Is Seidl's plan optimal for three electrons with a softened Coulomb repulsion?

On a continuous line, the unit cells from x = 0 to 12 have constant densities ρ = A 0.05, B 0.05, C 0.05, D 0.1, E 0.15, F 0.2, G 0.3, H 0.5, J 0.4, K 0.4, L 0.5, M 0.3. Pairs at distance d repel with w = 1/√(d² + 9). V is the least mean repulsion of any plan, a joint distribution of the 3 positions with density ρ.

Bounds on V are rounded outwards (lower ones down, upper ones up), and percentages come from the printed numbers. Numbers after “at least” are rounded down, and those after “within” up, as is the constant κ.

With ∫xρ = 23.95 and ∫x²ρ = 211.60, the mean d² of a pair is at most (211.60 − 573.6/3) = 20.4, which would need a fixed centre of mass. As w is falling and convex in d², V ≥ 0.553.

The running totals of ρ are 0.05, 0.1, 0.15, 0.25, 0.4, 0.6, 0.9, 1.4, 1.8, 2.2, 2.7, 3. Seidl's plan puts particles where they reach t, t + 1 and t + 2, for t uniform in (0, 1), moving linearly through
t | positions | repulsion, at the unrounded positions
0 | 0, 7.2, 9.5 | 0.493
0.05 | 1, 7.3, 9.63 | 0.516
0.1 | 2, 7.4, 9.75 | 0.545
0.15 | 3, 7.5, 9.88 | 0.580
0.2 | 3.5, 7.6, 10 | 0.597
0.25 | 4, 7.7, 10.1 | 0.617
0.4 | 5, 8, 10.4 | 0.658
0.6 | 6, 8.5, 10.8 | 0.697
0.7 | 6.33, 8.75, 11 | 0.707
0.8 | 6.67, 9, 11.33 | 0.706
0.9 | 7, 9.25, 11.67 | 0.707
1 | 7.2, 9.5, 12 | 0.697
Integrating over t gives V ≤ 0.6522324. The plan would be optimal if w were convex in d, but w is concave below d ≈ 2.12. The tangent at d = 3.82 stays under w down to 0, and using it on that stretch makes w convex and gives V ≥ 0.6407876. The two differ because neighbours come within 2.25.

A plan on cell centres becomes a continuous one, with the same distances, when all particles slide together across their cells. This one gives V ≤ 0.6566:
probability | cells | d | repulsion, rounded
0.05 | AHK | 7, 9, 2 | 0.13131 + 0.10541 + 0.27735 = 0.51407
0.05 | BHL | 6, 9, 3 | 0.14907 + 0.10541 + 0.23570 = 0.49018
0.05 | CHL | 5, 8, 3 | 0.17150 + 0.11704 + 0.23570 = 0.52424
0.1 | DHL | 4, 7, 3 | 0.20000 + 0.13131 + 0.23570 = 0.56701
0.05 | EHL | 3, 6, 3 | 0.23570 + 0.14907 + 0.23570 = 0.62047
0.1 | EJL | 4, 6, 2 | 0.20000 + 0.14907 + 0.27735 = 0.62642
0.05 | FJL | 3, 5, 2 | 0.23570 + 0.17150 + 0.27735 = 0.68455
0.15 | FKK | 4, 4, 0 | 0.20000 + 0.20000 + 0.33333 = 0.73333
0.05 | GJL | 2, 4, 2 | 0.27735 + 0.20000 + 0.27735 = 0.75470
0.2 | GJM | 2, 5, 3 | 0.27735 + 0.17150 + 0.23570 = 0.68455
0.05 | GKL | 3, 4, 1 | 0.23570 + 0.20000 + 0.31623 = 0.75193
0.1 | HHM | 0, 4, 4 | 0.33333 + 0.20000 + 0.20000 = 0.73333

For a lower bound, take any plan and round each coordinate up or down at random, independently and without bias, to a mesh of spacing h. That adds a variance of h²/6 on average, so if w″ ≤ κ the repulsion rises by at most κh²/6 for each pair, or κh²/2 in all. Here w″ peaks at d² = 13.5, and κ = 0.0075 suffices. Whatever the plan, each cell's weight goes equally to its ends, giving node occupations m. So for any potential u on the nodes, the rounded plan costs at least the mesh bound, Σmu + min(repulsion − Σu), minimized over all their configurations. For h = 1, with an optimal u rounded:
x = 0, 1, 2, 3, 4, 5, 6, 7, 8, 9, 10, 11, 12: m = 0.025, 0.05, 0.05, 0.075, 0.125, 0.175, 0.25, 0.4, 0.45, 0.4, 0.45, 0.4, 0.15; u = 0, 0.0274, 0.0615, 0.0988, 0.145, 0.2032, 0.2672, 0.3346, 0.3532, 0.3532, 0.3044, 0.2404, 0.173
Rounded down, Σmu is 0.82549 and the minimum is −0.17633, with particles at 5, 8 and 11.

Finer meshes, with upper bounds from sliding plans across cells of side h (the best of which stands for V in gap/V), give
h | nodes | mesh bound | κh²/2, rounded up | V ≥ | V ≤ | gap/V | time
1 | 13 | 0.6491 | 0.0038 | 0.6453 | 0.6566 | 1.7% | 0.01 s
1/2 | 25 | 0.65097 | 0.00094 | 0.65003 | 0.65271 | 0.41% | 0.01 s
1/4 | 49 | 0.65142 | 0.00024 | 0.65118 | 0.65196 | 0.12% | 0.03 s
1/8 | 97 | 0.651552 | 0.000059 | 0.651493 | 0.651695 | 0.031% | 0.1 s
1/16 | 193 | 0.651599 | 0.000015 | 0.651584 | 0.651626 | 0.0064% | 0.7 s
1/32 | 385 | 0.6516044 | 0.0000037 | 0.6516007 | 0.6516132 | 0.0019% | 6 s

In the finest mesh plan, particles can coincide, and the centre of mass has variance 0.93, against 1.1 in Seidl's. A particle's mean distance to its nearest neighbour, by its cell, is (uncertified)
cell | A | B | C | D | E | F | G | H | J | K | L | M
Seidl's plan | 6.75 | 5.85 | 4.95 | 4.10 | 3.35 | 2.75 | 2.38 | 2.35 | 2.32 | 2.32 | 2.35 | 2.38
mesh plan | 6.85 | 5.96 | 5.08 | 4.23 | 3.49 | 3.21 | 2.36 | 1.81 | 2.37 | 1.57 | 2.53 | 2.58

The best of these bounds are 0.6516007 ≤ V ≤ 0.6516132, so Seidl's plan is too high by at least 0.095%. Changing the range in w = 1/√(d² + s), and taking the better of the mesh h = 1/16 and the bounds from Seidl's plan:
s | V ≥ | V ≤ | Seidl's plan | which is
1 | 0.8890 | 0.8891 | 0.8891 | optimal, as the tangent at d = 1.28 leaves w unchanged at all its distances
4 | 0.769022 | 0.769061 | 0.769061 | within 0.0051%, but not proved optimal
25 | 0.47780 | 0.47783 | 0.48215 | too high by at least 0.90%
81 | 0.30322 | 0.30323 | 0.30555 | too high by at least 0.76%